Casimir inequalities for the spin-3/2 Heisenberg diamond chain

Each cell n ∈ ℤ has spins aₙ, bₙ and cₙ of length 3/2 (ħ = 1), and

H = Σₙ [2 (aₙ·bₙ + aₙ·cₙ + bₙ·aₙ₊₁ + cₙ·aₙ₊₁) + 3 bₙ·cₙ].

Bound the ground-state energy per cell, e, in exact rationals by adding angular momenta.

Bounds and percentage ranges are rounded outwards (lower ends down, upper ends up), but a fraction's decimal after ≈ is rounded to the nearest. The gap and percentages come from the printed bounds.

Averaged over n, let x = ⟨aₙ·bₙ + aₙ·cₙ + bₙ·aₙ₊₁ + cₙ·aₙ₊₁⟩/4 and y = ⟨bₙ·cₙ⟩, so that e = 8x + 3y. A block here is two groups of spins, with one coupling inside each and one between them. The pairs in a group of total length A add up to [A(A + 1) − Σs(s + 1)]/2, and groups of lengths A ≥ B have a scalar product in [−B(A + 1), AB]. A block's lowest level, averaged over its images under the lattice's symmetries, is a linear inequality on the means, and a linear program combines these.

Single bonds give x ≥ −15/4 and y ≥ −15/4, so e ≥ −30 − 45/4 = −165/4 = −41.25.

Blocks of three spins:
- (a₁ + b₁ + c₁)² ≥ 3/4 (spin ½ or more) puts its three pairs' sum at or above (3/4 − 3×15/4)/2, so 2x + y ≥ −21/4 (the last optimum had −45/4).
- With b₁ + c₁ of length 0, 1, 2 or 3, 2 a₁·(b₁ + c₁) + b₁·c₁ is at least 0 − 15/4 = −15/4, −5 − 11/4 = −31/4, −9 − 3/4 = −39/4 or −12 + 9/4 = −39/4, so 4x + y ≥ −39/4 (was −75/4).
Then e = 2(2x + y) + (4x + y) ≥ −21/2 − 39/4 = −81/4 = −20.25. An optimal point is x = −9/4, y = −3/4.

Blocks of four spins:
- With b₁ + c₁ of length 0, 1, 2 or 3, (a₁ + a₂)·(b₁ + c₁) + 2 b₁·c₁ is at least 0 − 15/2 = −15/2, −4 − 11/2 = −19/2, −8 − 3/2 = −19/2 or −12 + 9/2 = −15/2, so 2x + y ≥ −19/4 (was −21/4).
- With b₁ + c₁ of length 0, 1, 2 or 3, 3 (a₁ + a₂)·(b₁ + c₁) + 4 b₁·c₁ is at least 0 − 15 = −15, −12 − 11 = −23, −24 − 3 = −27 or −36 + 9 = −27, so 3x + y ≥ −27/4 (was −15/2).
Then e = (2x + y) + 2(3x + y) ≥ −19/4 − 27/2 = −73/4 = −18.25. An optimal point is x = −2, y = −3/4. Such blocks of five or six gain nothing in x and y alone.

Bring in the uncoupled p = ⟨bₙ·cₙ₊₁ + cₙ·bₙ₊₁⟩/2 and q = ⟨bₙ·bₙ₊₁ + cₙ·cₙ₊₁⟩/2, which must cancel in the end:
- With b₁ + c₁ + b₂ + c₂ of length 0, 1, 2, 3, 4, 5 or 6, 8 a₂·(b₁ + c₁ + b₂ + c₂) + 3 (b₁·c₁ + b₁·b₂ + b₁·c₂ + c₁·b₂ + c₁·c₂ + b₂·c₂) is at least −45/2, −79/2, −99/2, −105/2, −105/2, −99/2 or −87/2, so 16x + 3y + 3p + 3q ≥ −105/4.
- Of the 16 choices of length for b₁ + c₁ and b₂ + c₂, −2 (b₁ + c₁)·(b₂ + c₂) + b₁·c₁ + 2 b₂·c₂ is least at (0, 0), (3, 2) and (3, 3), the first giving 0 − 15/4 − 15/2 = −45/4, so 3y − 4p − 4q ≥ −45/4.
Then e = (12/11)(2x + y) + (4/11)(16x + 3y + 3p + 3q) + (3/11)(3y − 4p − 4q) ≥ −57/11 − 105/11 − 135/44 = −783/44 ≈ −17.7955. An optimal point is x = −39/22, y = −53/44, p = 9/4, q = −15/44.

All two-group blocks of up to six among seven consecutive spins (ordered a₁, b₁, c₁, a₂, …), with 9 unknowns, stay at −783/44. The uncoupled p and q were picked with hindsight, by trying subsets of the means in this program's certificate.

From above, take products of blocks in which two groups at full length are coupled to their least total spin. The projection theorem gives the moments, and a bond between blocks has their product. Periods of 1, 2 and 3 cells were searched.
- Single spins, repeated every cell: point a₁ up and b₁, c₁ down. Then x = −9/4 and y = 9/4, so e ≤ −45/4 = −11.25.
- Pairs, repeated every two cells: couple a₁ with b₁ to a singlet, so that ⟨a₁·b₁⟩ = −15/4; likewise c₁ with a₂; likewise b₂ with c₂. Then x = (−2×15/4 + 6×0)/8 = −15/16 and y = (0 − 15/4)/2 = −15/8, so e ≤ −105/8 = −13.125.
- Up to five spins, repeated every two cells: couple a₁ + a₂ (spin 3) with b₁ + c₁ (spin 3) to a singlet, so that, for example, ⟨a₁·b₁⟩ = −3; couple b₂ with c₂ to a singlet, so that ⟨b₂·c₂⟩ = −15/4. Then x = (−4×3 + 4×0)/8 = −3/2 and y = (9/4 − 15/4)/2 = −3/4, so e ≤ −57/4 = −14.25.

Numerically, locally translation-invariant density matrices on 6 spins certify e ≥ −17.25001 (1 s for the best cluster tried), and a matrix-product state of bond dimension 32 certifies e ≤ −16.751 (1 s). The gap between the rational bounds −783/44 and −57/4 is 3.55, about 21% of |e| ≈ 16.751. By the numerical bounds, the rational lower bound's own error is 15 to 30% of that gap.

The matrix-product state has x = −1.8127, y = −0.7500, p = 0.8876 and q = 0.8876 (uncertified). Its excess over −783/44, which includes its own error, is the sum of each inequality's slack times its multiplier:

inequality | slack | multiplier | product
2x + y ≥ −19/4 | 0.3746 | 12/11 | 0.4087
16x + 3y + 3p + 3q ≥ −105/4 | 0.3224 | 4/11 | 0.1172
3y − 4p − 4q ≥ −45/4 | 1.8992 | 3/11 | 0.5180

These products, from the rounded means, add up to 1.0439.

With coupling J on the y bonds, e = 8x + Jy. Keep to coupled pairs. Other blocks then matter too:
- a₂·(b₁ + c₁ + b₂ + c₂) ≥ −3/2×(6 + 1), so x ≥ −21/8.
- With b₁ + c₁ of length 0, 1, 2 or 3, (a₁ + a₂)·(b₁ + c₁) + 4 b₁·c₁ is at least 0 − 15 = −15, −4 − 11 = −15, −8 − 3 = −11 or −12 + 9 = −3, so x + y ≥ −15/4.

J | optimal x, y | e ≥
0 to 8/3 | −21/8, 9/8 | −21 + (9/8)J
8/3 to 4 | −2, −3/4 | −16 − (3/4)J
4 to 8 | −1, −11/4 | −8 − (11/4)J